The Hartree–Fock weight in [CH₂CHCHCHCHCHO]⁻, from energy moments

C₆H₇O⁻ is the planar all-trans zigzag CH₂–CH–CH–CH–CH–CH–O, numbered 1 to 7 in that order. Its chain bonds lie in the yz plane at ±30° to +y, with the even atoms towards +z, and all its angles are 120°. It has C1–C2 = 1.37, C2–C3 = 1.44, C3–C4 = 1.40, C4–C5 = 1.42, C5–C6 = 1.42, C6–O7 = 1.25 and C–H = 1.09 Å. Ĥ is the Coulomb Hamiltonian of 8 π electrons (44 more are frozen) in 7 orbitals: π₁² π₂² π₃² π₄² of Hartree–Fock (RHF) in cc-pVDZ, and the 3 virtual π combinations closest to the STO-3G space. Its rounded integrals define a finite-basis problem, not the continuum one. Energies are in mEh, with totals counted from E(RHF) = −306.109 Eh. The Fock levels are π₁ −332 (43% on O7), π₂ −282 (28% each on C2 and C3), π₃ −192 (28% on C1), π₄ −55 (32% each on C3 and C5), π₅ 365 (31% on C4), π₆ 497 (29% on C2) and π₇ 585 (26% on C4). Percentages are uncertified weights of orbitals on atoms and, below, of vectors in excitations i → a of the RHF determinant (only the largest are listed).

ψ is the lowest of 490 ¹A′ states (in Cs), with energy E₀. Bound w = |⟨Φ|ψ⟩|², for the RHF determinant Φ, from its Lanczos coefficients a_k (diagonal) and b_k, which encode its energy moments, and a sharp floor under the second level. Bounds are rounded outwards. Widths are taken from the printed bounds; other table entries, intermediate steps and diagnostics use unrounded values.

As exceptions, (V/D)², the share of the variance and the share of the slack come from the printed numbers.

The second ¹A′ level (81% π₄ → π₅), rounded down, is β = 162. A verified Cholesky factorization of Ĥ − β plus a rank-one term proves that only ψ lies below it (this step needs the whole matrix, and is not timed below). So w is Φ's whole weight below 162. These are the heaviest excitations in ψ, each with the norm V and mean energy D of its part of ĤΦ, and the first-order weight (V/D)² (all uncertified):
excitation | coupling V | energy D | (V/D)² | weight in ψ
π₄² → π₅² | 50 | 519 | 0.0093 | 0.0065
π₃² → π₅² | 57 | 743 | 0.0059 | 0.0056
π₂ π₃ → π₅ π₆ | 59 | 1085 | 0.0030 | 0.0056
π₃ π₄ → π₅ π₆ | 52 | 838 | 0.0039 | 0.0048
π₂ π₄ → π₅ π₇ | 41 | 999 | 0.0017 | 0.0033

Their V² make up 27% of the variance, b₁² = 225.60². With a₁ = 0, Cantelli's inequality gives w ≥ 162²/(162² + 225.60²) ≈ 0.340. Next, a₂ = 907.33, so the Ritz values are 453.665 ∓ √(453.665² + 225.60²) = −53.00 and 960.33. As E₀ is below the first, averaging (Ĥ − 960.33)² in Φ gives w ≤ (225.60² + 960.33²)/1013.33² ≈ 0.948 (Gauss). For the other side, the pivots of the Lanczos matrix minus β start from d₁ = −162, with d₂ = 907.33 − 162 + 225.60²/162 = 1059.5. Closing the chain with a* = β + b₂²/d₂ = 162 + 353.20²/1059.5 = 279.7 makes β an eigenvalue, with the levels −79.6, 162 and 1104.6 (Gauss–Radau) and the lowest eigenvector (1, −0.3527, 0.3467). No spectrum with these moments has less weight below β (Chebyshev–Markov–Stieltjes), so w ≥ 1/(1 + 0.3527² + 0.3467²) ≈ 0.803.

Repeating this for 9 steps (2 ms to find a_k and b_k), the lowest levels also enclose E₀ (Lehmann, Ritz). The last column uses the uncertified w = 0.92546:
k | a_k | b_k | d_k | a* | E₀ ≥ | E₀ ≤ | w ≥ | w ≤ | width/(1 − w)
1 | 0 | 226 | −162 | −152 | −314.2 | 0 | 0.340 | 1 | 8.9
2 | 907 | 353 | 1060 | 280 | −79.6 | −52.9 | 0.803 | 0.948 | 1.9
3 | 1390 | 634 | 1110 | 524 | −63.1 | −57.8 | 0.897 | 0.935 | 0.51
4 | 1483 | 721 | 958 | 704 | −60.6 | −59.0 | 0.916 | 0.930 | 0.19
5 | 1814 | 866 | 1110 | 837 | −59.89 | −59.42 | 0.9227 | 0.9276 | 0.066
6 | 1685 | 786 | 848 | 891 | −59.73 | −59.56 | 0.9243 | 0.9264 | 0.028
7 | 1809 | 824 | 918 | 902 | −59.677 | −59.620 | 0.92504 | 0.92586 | 0.011
8 | 1891 | 849 | 990 | 890 | −59.659 | −59.638 | 0.92531 | 0.92564 | 0.0044
9 | 1866 | 945 | 976 | 1078 | −59.6523 | −59.6447 | 0.92540 | 0.92555 | 0.0020

At k = 3, 75% of the slack is in the lower bound, whose spectrum puts 0.049 at 162. The true second level has 0.0016, and the heaviest excited levels have 0.0044 at 305 (38% π₄ → π₆), 0.0081 at 609 (11% π₄² → π₅ π₆) and 0.0079 at 1004 (14% π₁² → π₅²), uncertified. Lowering β to 51 or −15 would leave w ≥ 0.821 or 0.519. Knowing E₀ = −59.65 would give Eckart's w ≥ 162/221.65 ≈ 0.730, and Gordon's w ≤ 1/(1 + (59.65/225.60)²) ≈ 0.935, and then [0.907, 0.929] at k = 2, [0.9216, 0.9265] at k = 3 and [0.9244, 0.9259] at k = 4.

Varying C1–C2, with new orbitals each time:
C1–C2 | b₁ | a₂ | b₂ | β | w ≥ (Cantelli) | w at k = 2 | w later | heaviest excitation
1.20 Å | 226 | 951 | 343 | 182 | 0.392 | [0.837, 0.952] | [0.9324, 0.9360] at k = 5 | 0.62% π₄² → π₅²
1.37 Å | 226 | 907 | 353 | 162 | 0.340 | [0.803, 0.948] | [0.9227, 0.9276] at k = 5 | 0.65% π₄² → π₅²
1.50 Å | 225 | 887 | 362 | 145 | 0.293 | [0.772, 0.946] | [0.9162, 0.9193] at k = 6 | 0.83% π₄² → π₅²
1.60 Å | 225 | 878 | 366 | 131 | 0.253 | [0.747, 0.946] | [0.9102, 0.9146] at k = 6 | 1.0% π₄² → π₅²

So w falls at each step from 1.20 Å to 1.60 Å.